Bosons with three-body repulsion on the tetragonal lattice at fixed chemical potential: moment bootstrap

Each site of the infinite tetragonal lattice (square layers directly above one another) holds any number of bosons, n = b†b. A site has 4 in-plane bonds and 2 interlayer bonds.
H = −Σ_in-plane (b_i†b_j + h.c.) − 2 Σ_interlayer (b_i†b_j + h.c.) + 5 Σ n_i(n_i − 1) + (5/3) Σ n_i(n_i − 1)(n_i − 2) + 2 Σ n_i.
Bound e, the lowest energy per site over all particle numbers.

Bounds and proved ranges are rounded outwards (lower ends down, upper ends up). Gaps come from the rounded bounds.

For a first lower bound, dropping (b_i − b_j)†(b_i − b_j) ≥ 0 from every bond leaves 5n(n − 1) + (5/3)n(n − 1)(n − 2) − 6n on each site. For n = 0, 1, 2, … this convex function starts 0, −6, −2, 22, so e ≥ −6.

Trial states give the upper bounds −2.508 from a mean-field product with ⟨n⟩ = 0.78 and |⟨b⟩| = 0.83; −2.550 from a product of clusters of 4 sites.

The bootstrap works with the moments of a large periodic lattice's ground state, which stays a ground state when averaged over the space group, complex conjugation and the global phase. Let 1 be a neighbour of site 0 across an in-plane bond and 2 be a neighbour across an interlayer bond, and average over the choices. Then
e = 2⟨n⟩ + 5⟨b†²b²⟩ + (5/3)⟨b†³b³⟩ − 4⟨b₀†b₁⟩ − 4⟨b₀†b₂⟩.
Minimizing this under constraints that the ground state obeys gives a lower bound. For any operators O, the matrix ⟨O†O′⟩ is positive (positivity), and ⟨[H, O]⟩ = 0 (stationarity). As no O can lower the energy, the matrix G(O, O′) = ½⟨O†[H, O′] + O′†[H, O]⟩ is positive too (stability). For example,
G(b, b) = −2⟨n⟩ − 10⟨b†²b²⟩ − 5⟨b†³b³⟩ + 4⟨b₀†b₁⟩ + 4⟨b₀†b₂⟩
G(b†, b†) = 2 + 22⟨n⟩ + 25⟨b†²b²⟩ + 5⟨b†³b³⟩ − 4⟨b₀†b₁⟩ − 4⟨b₀†b₂⟩
G(n, n) = 4⟨b₀†b₁⟩ + 4⟨b₀†b₂⟩
G(b², b²) = −14⟨b†²b²⟩ − 30⟨b†³b³⟩ − 10⟨b†⁴b⁴⟩ + 8⟨b₀†²b₀b₁⟩ + 8⟨b₀†²b₀b₂⟩
G(b†b², b†b²) = −12⟨b†²b²⟩ − 52⟨b†³b³⟩ − 35⟨b†⁴b⁴⟩ − 5⟨b†⁵b⁵⟩ + 8⟨b₀†²b₀b₁⟩ + 8⟨b₀†²b₀b₂⟩ + 4⟨b₀†³b₀²b₁⟩ + 4⟨b₀†³b₀²b₂⟩
G(b†², b†²) = 28 + 236⟨n⟩ + 314⟨b†²b²⟩ + 110⟨b†³b³⟩ + 10⟨b†⁴b⁴⟩ − 16⟨b₀†b₁⟩ − 16⟨b₀†b₂⟩ − 8⟨b₀†²b₀b₁⟩ − 8⟨b₀†²b₀b₂⟩
G(b, b†b²) = −12⟨b†²b²⟩ − 20⟨b†³b³⟩ − 5⟨b†⁴b⁴⟩ + 4⟨b₀†²b₀b₁⟩ + 4⟨b₀†²b₀b₂⟩

The first rung is positivity for the operators 1, b₀², b₀³, and b, b† and n on site 0 and its 6 neighbours. Later rungs add stationarity and stability, which grow with the moments in use, and these groups of operators with their adjoints (not counting any that the first rung has):
hops (12 operators): b_i†b_j, n_j on bonds at site 0
far (36 operators): b within two steps
cubics (62 operators): b_i, n_i b_i, n_i b_j, b_i†b_j² on the hops' bonds
pairs (25 operators): b_i², b_i b_j there
quartics (37 operators): b_i†²b_i², b_i†²b_i b_j, n_i n_j there
integers: ⟨O†(n₀ − m)(n₀ − m − 1)O′⟩ is positive, for m = 0…3 and O of degree 2 or less
Each dual certificate is checked in interval arithmetic. Its residual is controlled by a priori bounds ⟨b†ᵏbᵏ⟩ ≤ 1.6, 1.3, 1.6, 2.1, … for k = 1, 2, …, which follow from G(bᵏ, bᵏ) ≥ 0.

Each row keeps the earlier constraints. Where there was a choice, the first column shows the gap that each candidate would leave, and the best was taken. Gaps to −2.550 are relative to the size of the best trial state's hopping energy, which is 5.55.
gap if added | added | moments | largest matrix | e ≥ | gap | seconds (other candidates excluded)
– | first rung | 15 | 8 | −6.051 | 63% | 0.03
– | stationarity and stability | 33 | 8 | −6.051 | 63% | 0.03
hops 19%, far 63%, cubics 8.4%, pairs 63%, quartics 59%, integers 62% | cubics | 125 | 38 | −3.015 | 8.4% | 0.08
hops 6.6%, far 7.6%, pairs 8.3%, quartics 7.5%, integers 8.0% | hops | 217 | 38 | −2.918 | 6.6% | 0.2
far 5.9%, pairs 6.6%, quartics 6.3%, integers 6.3% | far | 282 | 56 | −2.876 | 5.9% | 0.3
pairs 5.9%, quartics 5.0%, integers 5.7% | quartics | 451 | 57 | −2.826 | 5.0% | 0.7
pairs 4.9%, integers 4.8% | integers | 451 | 57 | −2.817 | 4.8% | 0.8
– | pairs | 511 | 57 | −2.815 | 4.8% | 1
The last rung has 21 stationarity equations. Its gap is 6.3% without hops, 6.2% without cubics, 5.9% without far, 5.6% without stability, 5.4% without quartics, 4.9% without integers and still 4.8% without stationarity or without pairs.

Some optimal moments of the first and last rungs follow. They are uncertified, and quantities at an optimum use their unrounded values. Extremizing a moment on the last rung, with the energy held below the best trial state's, proves a range for it. A dash marks a first-rung moment that isn't in e.
moment | first rung | last rung | proved range
⟨n⟩ | 1.10 | 0.81 | 0.59 to 0.97
⟨b†²b²⟩ | 0.11 | 0.27 | 0.12 to 0.43
⟨b₀†b₁⟩ | 1.10 | 0.73 | 0.53 to 0.83
⟨b₀†b₂⟩ | 1.10 | 0.74 | 0.55 to 0.86
⟨n₀n₁⟩ | – | 0.61 | 0.29 to 0.90
⟨b†³b³⟩ | 0.00 | 0.04 | 0.002 to 0.11
The density is strictly between 0 and 1, which excludes a Mott insulator of integer filling. Maximizing e under the same constraints, with no trial state, gives e ≤ 0.001. In all, −2.815 ≤ e ≤ −2.550. Fitted to the last rung's moments, the operator A ≈ b₀ + 0.23n₀b₀ − 0.082 Σ_in-plane b_j − 0.4 Σ_interlayer b_j + 0.046n₀ Σ_in-plane b_j + 0.071n₀ Σ_interlayer b_j − 0.011 Σ_in-plane n_j b_j − 0.19 Σ_interlayer n_j b_j has ⟨A†A⟩ = 0.0016 before rounding, against 0.81 for its first term alone, so its square is a nearly tight constraint.

With stationarity, stability, cubics, hops and far added, at other chemical potentials:
coefficient of Σ n | e ≥ | trial state's e | ⟨n⟩
7 | −0.157 | −0.081 | 0.08 to 0.34
9/2 | −1.14 | −0.92 | 0.34 to 0.73
−1/2 | −5.25 | −4.81 | 0.79 to 1.28
−3 | −8.16 | −7.62 | 0.98 to 1.48